Proving Temple's hypothesis for ¹A₁, ³B₂ and ¹B₂ in H₅³⁺ (twisted bow tie, R = 2 bohr)

Two electrons move in the continuum around fixed nuclei: the equilateral triangles H(1)–H(2)–H(3) and H(1)–H(4)–H(5), of side R, point in opposite directions from H(1), in perpendicular planes, where R = 2. In atomic units Ĥ = h₁ + h₂ + 1/r₁₂, with h = −∇²/2 − 1/r_H(1) − 1/r_H(2) − 1/r_H(3) − 1/r_H(4) − 1/r_H(5). Energies omit the nuclear repulsion, 6·1/2 + 4·1/3.742 ≈ 4.069. The point group is D2d, with H(1) at (0, 0, 0) and H(2) at (0.71, −0.71, 1.73) and the others placed by symmetry. In each of the sectors ¹A₁ (totally symmetric), ³B₂ (transforming like z) and ¹B₂, the levels are E₀ ≤ E₁ ≤ …, with each multiplet counted once. How much repulsion must a bound on E₁ keep for Temple's inequality to bound E₀?

Bounds are rounded outwards (lower ones and ρ down, upper ones up). Gaps and widths come from the printed numbers, and the gaps are rounded up.

For a normalized ψ of K symmetrized correlated Gaussians, λ = ⟨Ĥ⟩ is an upper bound and r = (Ĥ − λ)ψ is the residual. If λ < ρ ≤ E₁, then (Ĥ − E₀)(Ĥ − ρ) ≥ 0, which gives Temple's E₀ ≥ λ − ‖r‖²/(ρ − λ). Even with half its kinetic energy, h is certified to stay above −3.2. So with T the electrons' kinetic energy and any s > 0, Ĥ + c ≥ (T + s)/2 for c = 6.4 + s/2. Dividing the product by Ĥ + c discounts the residual's short wavelengths, and gives the weighted bound E₀ ≥ λ − μ(ρ + c)/(ρ − λ) for a certified μ ≥ 2⟨r|(T + s)⁻¹|r⟩. Both norms are rounded up far enough to cover the rounding of λ.

The states of h below −0.6 are counted by the eigenvalues above 1 of its Birman–Schwinger kernel. Expanding that in 1425 Sturmians, with a bound on the rest, shows that eigenvalue number 28 is at most 0.963, so there are only 27: 6×a₁ + 6×b₂ + 6×e + 2×b₁ + a₂. Gaussian orbitals |i⟩ approximate those, and 2×e + a₁ + 2×b₂ + b₁ more allow for correlation. Bounds on their residuals prove h ≥ Σ eᵢ|i⟩⟨i| − 0.6(1 − P), where P projects on all 35. These are the main ones used below, with their radius about the centre of charge, their mean inverse distance from each kind of centre (which shows where they sit) and their e:

orbital | √⟨r²⟩ | ⟨1/r_H(1)⟩ | ⟨1/r_H(2)⟩ | e
1a₁ | 1.50 | 1.04 | 0.54 | −2.5182
1b₂ | 2.11 | 0.56 | 0.60 | −2.1058
1e | 2.25 | 0.53 | 0.52 | −1.6955
2a₁ | 2.33 | 0.80 | 0.53 | −1.6333
3a₁ | 3.0 | 0.43 | 0.35 | −1.1786
2b₂ | 3.4 | 0.36 | 0.34 | −1.0427
3b₂ | 3.5 | 0.39 | 0.35 | −1.0384
4b₂ | 3.8 | 0.31 | 0.32 | −0.8212

Without repulsion a configuration has its bare energy, the sum of its e. A state with an electron outside P is only known to lie above −2.5182 − 0.6 = −3.1182, a ceiling on every bound from these orbitals. Bazley's projection restores part of the repulsion: by Cauchy–Schwarz, 1/r₁₂ is at least the operator that is (Q r₁₂ Q)⁻¹ on a set Q of configurations and 0 elsewhere, so that replacement lowers every level. A bound is set either by an eigenvalue of the matrix inside Q or by something left outside. Q starts from the lowest two configurations. Each later step adds the lowest one outside if that holds the bound down, and otherwise the one that gains most at that step. The first few give a certificate: with their bare energies D on a diagonal and a rounded matrix M ≥ Q r₁₂ Q, completing squares in D + M⁻¹ − x leaves as many negative ones as there are eigenvalues below x. That is done with the exact M⁻¹ and shown rounded, without terms under 0.0005, and rounding M and x can leave it a little below the table's row for the same configurations. The conclusions use each table's last row, and not these short certificates. Each table also shows how far below λ the two bounds on E₀ fall with that ρ, rounded up.

¹A₁ has 7·8/2 (a₁⊗a₁) + 8·9/2 (b₂⊗b₂) + 8·9/2 (e⊗e) + 3·4/2 (b₁⊗b₁) + 1·2/2 (a₂⊗a₂) = 107 configurations. With K = 128 (63 s), λ = −4.4482354, ‖r‖² = 0.0186, s = 1, c = 6.9 and μ = 7.94×10⁻⁶.

added to Q | its bare energy | ρ set by | ρ | ρ − λ | Temple gap | weighted gap
nothing |  | (1b₂)² | −4.212 | 0.2362354 | 0.0788 | 0.0000904
(1a₁)² | −2.5182 − 2.5182 = −5.0364 | (1b₂)² | −4.212 | 0.2362354 | 0.0788 | 0.0000904
(1b₂)² | −2.1058 − 2.1058 = −4.2116 | 1a₁ 2a₁ | −4.152 | 0.2962354 | 0.0628 | 0.0000737
1a₁ 2a₁ | −2.5182 − 1.6333 = −4.1515 | Q's matrix | −3.843 | 0.6052354 | 0.0308 | 0.0000402
(2a₁)² | −1.6333 − 1.6333 = −3.2666 | Q's matrix | −3.827 | 0.6212354 | 0.0300 | 0.0000393
1b₂ 3b₂ | −2.1058 − 1.0384 = −3.1442 | Q's matrix | −3.821 | 0.6272354 | 0.0297 | 0.0000390
1b₂ 2b₂ | −2.1058 − 1.0427 = −3.1485 | Q's matrix | −3.819 | 0.6292354 | 0.0296 | 0.0000389
all 107 |  | Q's matrix | −3.796 | 0.6522354 | 0.0286 | 0.0000378

Dropping the repulsion already gives ρ > λ. For the first three, with x = −3.843:

rows of M | rows of M⁻¹, to four decimals | diagonal of D + M⁻¹ − x
1.930  −0.464  0.557 | 0.5665  0.0680  −0.1110 | −0.6269
−0.464  2.697  −0.717 | 0.0680  0.4109  0.1068 | 0.0423
0.557  −0.717  2.404 | −0.1110  0.1068  0.4735 | 0.1650

The quadratic form is about −0.627(v₁ − 0.108v₂ + 0.177v₃)² + 0.185(v₃ + 0.513v₂)² + 0.0010v₂². Outside Q nothing is below 1a₁ 3a₁ at −3.6968, so E₁ ≥ −3.843.

³B₂ has 7·8 (a₁⊗b₂) + 8·7/2 (e⊗e) + 3·1 (b₁⊗a₂) = 87 configurations. With K = 128 (66 s), λ = −4.2422954, ‖r‖² = 0.0166, s = 1, c = 6.9 and μ = 4.59×10⁻⁶.

added to Q | its bare energy | ρ set by | ρ | ρ − λ | Temple gap | weighted gap
nothing |  | 1b₂ 2a₁ | −3.740 | 0.5022954 | 0.0331 | 0.0000289
1a₁ 1b₂ | −2.5182 − 2.1058 = −4.6240 | 1b₂ 2a₁ | −3.740 | 0.5022954 | 0.0331 | 0.0000289
1b₂ 2a₁ | −2.1058 − 1.6333 = −3.7391 | 1a₁ 2b₂ | −3.561 | 0.6812954 | 0.0244 | 0.0000225
1a₁ 2b₂ | −2.5182 − 1.0427 = −3.5609 | 1a₁ 3b₂ | −3.557 | 0.6852954 | 0.0243 | 0.0000224
1a₁ 3b₂ | −2.5182 − 1.0384 = −3.5566 | Q's matrix | −3.420 | 0.8222954 | 0.0202 | 0.0000195
2a₁ 3b₂ | −1.6333 − 1.0384 = −2.6717 | Q's matrix | −3.411 | 0.8312954 | 0.0200 | 0.0000193
2a₁ 2b₂ | −1.6333 − 1.0427 = −2.6760 | Q's matrix | −3.407 | 0.8352954 | 0.0199 | 0.0000192
all 87 |  | Q's matrix | −3.390 | 0.8522954 | 0.0195 | 0.0000190

Dropping the repulsion already gives ρ > λ. For the first three, with x = −3.422:

rows of M | rows of M⁻¹, to four decimals | diagonal of D + M⁻¹ − x
2.86  −0.77  −0.23 | 0.3735  0.0827  0.0198 | −0.8285
−0.77  3.43  0.20 | 0.0827  0.3108  −0.0123 | −0.0063
−0.23  0.20  3.50 | 0.0198  −0.0123  0.2877 | 0.1488

The quadratic form is about −0.828(v₁ − 0.100v₂ − 0.024v₃)² + 0.149(v₃ − 0.069v₂)² + 0.0013v₂². Outside Q nothing is below 1a₁ 3b₂ at −3.5566, so E₁ ≥ −3.5566.

¹B₂ has 7·8 (a₁⊗b₂) + 8·9/2 (e⊗e) + 3·1 (b₁⊗a₂) = 95 configurations. With K = 128 (65 s), λ = −4.0309569, ‖r‖² = 0.0273, s = 1, c = 6.9 and μ = 1.24×10⁻⁵.

added to Q | its bare energy | ρ set by | ρ | ρ − λ | Temple gap | weighted gap
nothing |  | 1b₂ 2a₁ | −3.740 | 0.2909569 | 0.0939 | 0.0001347
1a₁ 1b₂ | −2.5182 − 2.1058 = −4.6240 | 1b₂ 2a₁ | −3.740 | 0.2909569 | 0.0939 | 0.0001347
1b₂ 2a₁ | −2.1058 − 1.6333 = −3.7391 | 1a₁ 2b₂ | −3.561 | 0.4699569 | 0.0581 | 0.0000882
1a₁ 2b₂ | −2.5182 − 1.0427 = −3.5609 | 1a₁ 3b₂ | −3.557 | 0.4739569 | 0.0577 | 0.0000875
1a₁ 3b₂ | −2.5182 − 1.0384 = −3.5566 | (1e)² | −3.391 | 0.6399569 | 0.0427 | 0.0000680
(1e)² | −1.6955 − 1.6955 = −3.3910 | 1a₁ 4b₂ | −3.340 | 0.6909569 | 0.0396 | 0.0000639
1a₁ 4b₂ | −2.5182 − 0.8212 = −3.3394 | Q's matrix | −3.317 | 0.7139569 | 0.0383 | 0.0000623
all 95 |  | Q's matrix | −3.296 | 0.7349569 | 0.0372 | 0.0000609

Dropping the repulsion already gives ρ > λ. For the first three, with x = −3.304:

rows of M | rows of M⁻¹, to four decimals | diagonal of D + M⁻¹ − x
1.927  −0.241  0.261 | 0.5304  0.0527  −0.0358 | −0.7896
−0.241  2.237  −0.277 | 0.0527  0.4567  0.0326 | 0.0216
0.261  −0.277  3.461 | −0.0358  0.0326  0.2942 | 0.0373

The quadratic form is about −0.790(v₁ − 0.067v₂ + 0.045v₃)² + 0.0390(v₃ + 0.775v₂)² + 0.0018v₂². Outside Q nothing is below 1a₁ 3b₂ at −3.5566, so E₁ ≥ −3.5566.

Below, E₀ is enclosed by λ and the smallest gap. Separate Ritz calculations bound E₁ from above. The width of E₀'s enclosure is given relative to the ionization energy (the ion's ground energy, from a separate trial function, less this level's upper bound: −2.518 + 4.448 = 1.930 for ¹A₁, −2.518 + 4.242 = 1.724 for ³B₂, −2.518 + 4.030 = 1.512 for ¹B₂).

sector | leading configurations of E₀ → E₁ (uncertified) | E₀ | width | E₁ | E₁ − E₀
¹A₁ | (1a₁)² (91%) → (1b₂)² (73%) | [−4.4482732, −4.4482354] | 0.0020% | [−3.796, −3.771] | [0.652, 0.678]
³B₂ | 1a₁ 1b₂ (98%) → 1b₂ 2a₁ (96%) | [−4.2423144, −4.2422954] | 0.0011% | [−3.39, −3.375] | [0.852, 0.868]
¹B₂ | 1a₁ 1b₂ (94%) → 1a₁ 2b₂ (41%) | [−4.0310178, −4.0309569] | 0.0040% | [−3.296, −3.271] | [0.734, 0.761]

The second Ritz value of ψ's Gaussians, −3.370 in ³B₂ and −3.259 in ¹B₂, is above E₁ and would be a false ρ. The lowest triplet is ³B₂, as the same methods give ³E ≥ −3.8219, ³A₁ ≥ −3.7486, ³B₁ ≥ −3.2241 and at least −3.1182 in every other sector.